Seven quantum particles joined as a network of 8 bonds: bounds from springs

Seven distinguishable particles of mass 1 move in the three-dimensional continuum at zero total momentum. They are bonded along 12, 14, 15, 24, 25, 26, 27, 36, and H = Σpᵢ²/2mᵢ + Σ_bonds v(r), with ħ = 1. Bound the ground-state energy E for v = −1/r and v = r.

Bounds are rounded outwards (lower ones down, upper ones up), and the constants in their formulas in the safe direction. Percentages come from the printed numbers.

If the kinetic energy is at least Σap², with each p conjugate to its bond, then E is at least the sum of the lowest levels e(a) of ap² + v. The naive split divides each particle's 1/2m equally among its bonds. Any springs kr²/2 on the bonds give a split that wastes nothing: if their ground state has ⟨r²⟩ = (3/2)D on a bond, then a = kD²/2 and p = Σₗ⟨rₗ·r⟩pₗ/⟨r²⟩ (optimized Hall–Post). In the tables D, a and e are rounded down in turn, and sums count each bond of a row. For k = 1 the normal modes' z = ω² solve (z − 1)(z − 2)(z − 4)(z³ − 9z² + 19z − 7) = 0, and are 0.466, 1, 2, 2.48, 4, 6.05, so Σω = ΣD ≈ 9.13.
bonds | naive a | D | a
12 | 1/6 + 1/10 = 4/15 | 0.95471 | 0.45573
14, 15 | 1/6 + 1/4 = 5/12 | 1.10355 | 0.60891
24, 25 | 1/10 + 1/4 = 7/20 | 1.05826 | 0.55995
26 | 1/10 + 1/4 = 7/20 | 1.21317 | 0.73589
27 | 1/10 + 1/2 = 3/5 | 1.28804 | 0.82952
36 | 1/2 + 1/4 = 3/4 | 1.35284 | 0.91508

For v = −1/r, scaling gives e(a) = −0.25/a. The best springs obey k ∝ 1/D^(3/2), solved by iteration (0.05 s) and rounded.
bond | naive e | e at k = 1 | tuned k | D | a | e
12 | −0.9375 | −0.5486 | 1 | 1.0336 | 0.5341 | −0.4681
14 (×2) | −0.6000 | −0.4106 | 0.76 | 1.2380 | 0.5824 | −0.4293
24 (×2) | −0.7143 | −0.4465 | 0.8 | 1.1964 | 0.5725 | −0.4367
26 | −0.7143 | −0.3398 | 0.4 | 1.9014 | 0.7230 | −0.3458
27 | −0.4167 | −0.3014 | 0.32 | 2.2062 | 0.7787 | −0.3211
36 | −0.3334 | −0.2733 | 0.22 | 2.8299 | 0.8809 | −0.2839
Summing over bonds gives E ≥ −5.0305 (naive), −3.1773 (k = 1) and −3.1509 (tuned k). Parabolas α + 0.0728 kr²/2 that touch v lie above it, so envelope theory gives Σα + (3/2)Σω ≤ −4.2003 + 10.3787 × √0.0728, and E ≤ −1.3999. A Gaussian with variances sD has ⟨H⟩ ≤ 2.5947/s − 5.2678/√s, so E ≤ −2.6736 at s = 0.97. Write it as exp(−ρ²/4s). Any function of this hyperradius ρ sees at most −0.57660∇² − 21.402/ρ in 18 dimensions, the operator that reproduces those terms, so E ≤ −2.7487.
Thus −3.1509 ≤ E ≤ −2.7487. Relative to the best upper bound, the three splits fall short by 83%, 16% and 15%, and the envelope misses by 49%. Tuning the springs closes 6% of the gap left at k = 1.

For v = r, scaling gives e(a) ≥ 2.3381 a^(1/3). The best springs obey k ∝ 1/√D, solved by iteration (0.07 s) and rounded.
bond | naive e | e at k = 1 | tuned k | D | a | e
12 | 1.504 | 1.79928 | 1 | 0.97562 | 0.47591 | 1.82545
14 (×2) | 1.746 | 1.98174 | 0.92 | 1.14231 | 0.60024 | 1.97229
24 (×2) | 1.647 | 1.92713 | 0.94 | 1.09374 | 0.56224 | 1.92976
26 | 1.647 | 2.11089 | 0.86 | 1.30645 | 0.73392 | 2.10901
27 | 1.972 | 2.19687 | 0.83 | 1.40751 | 0.82215 | 2.19034
36 | 2.124 | 2.26994 | 0.8 | 1.50935 | 0.91125 | 2.26677
Summing over bonds gives E ≥ 14.033 (naive), 16.19472 (k = 1) and 16.19567 (tuned k). Parabolas α + 0.78 kr²/2 that touch v lie above it, so envelope theory gives Σα + (3/2)Σω ≤ 5.718 + 12.950 × √0.78, and E ≤ 17.156. A Gaussian with variances sD has ⟨H⟩ ≤ 3.2374/s + 14.003 √s, so E ≤ 16.243 at s = 0.598. Functions of its hyperradius see at most −0.71943∇² + 3.3467 ρ in 18 dimensions, so E ≤ 16.233.
Thus 16.19567 ≤ E ≤ 16.233. Relative to the best upper bound, the three splits fall short by 14%, 0.24% and 0.23%, and the envelope misses by 5.7%. Tuning the springs closes 2% of the gap left at k = 1.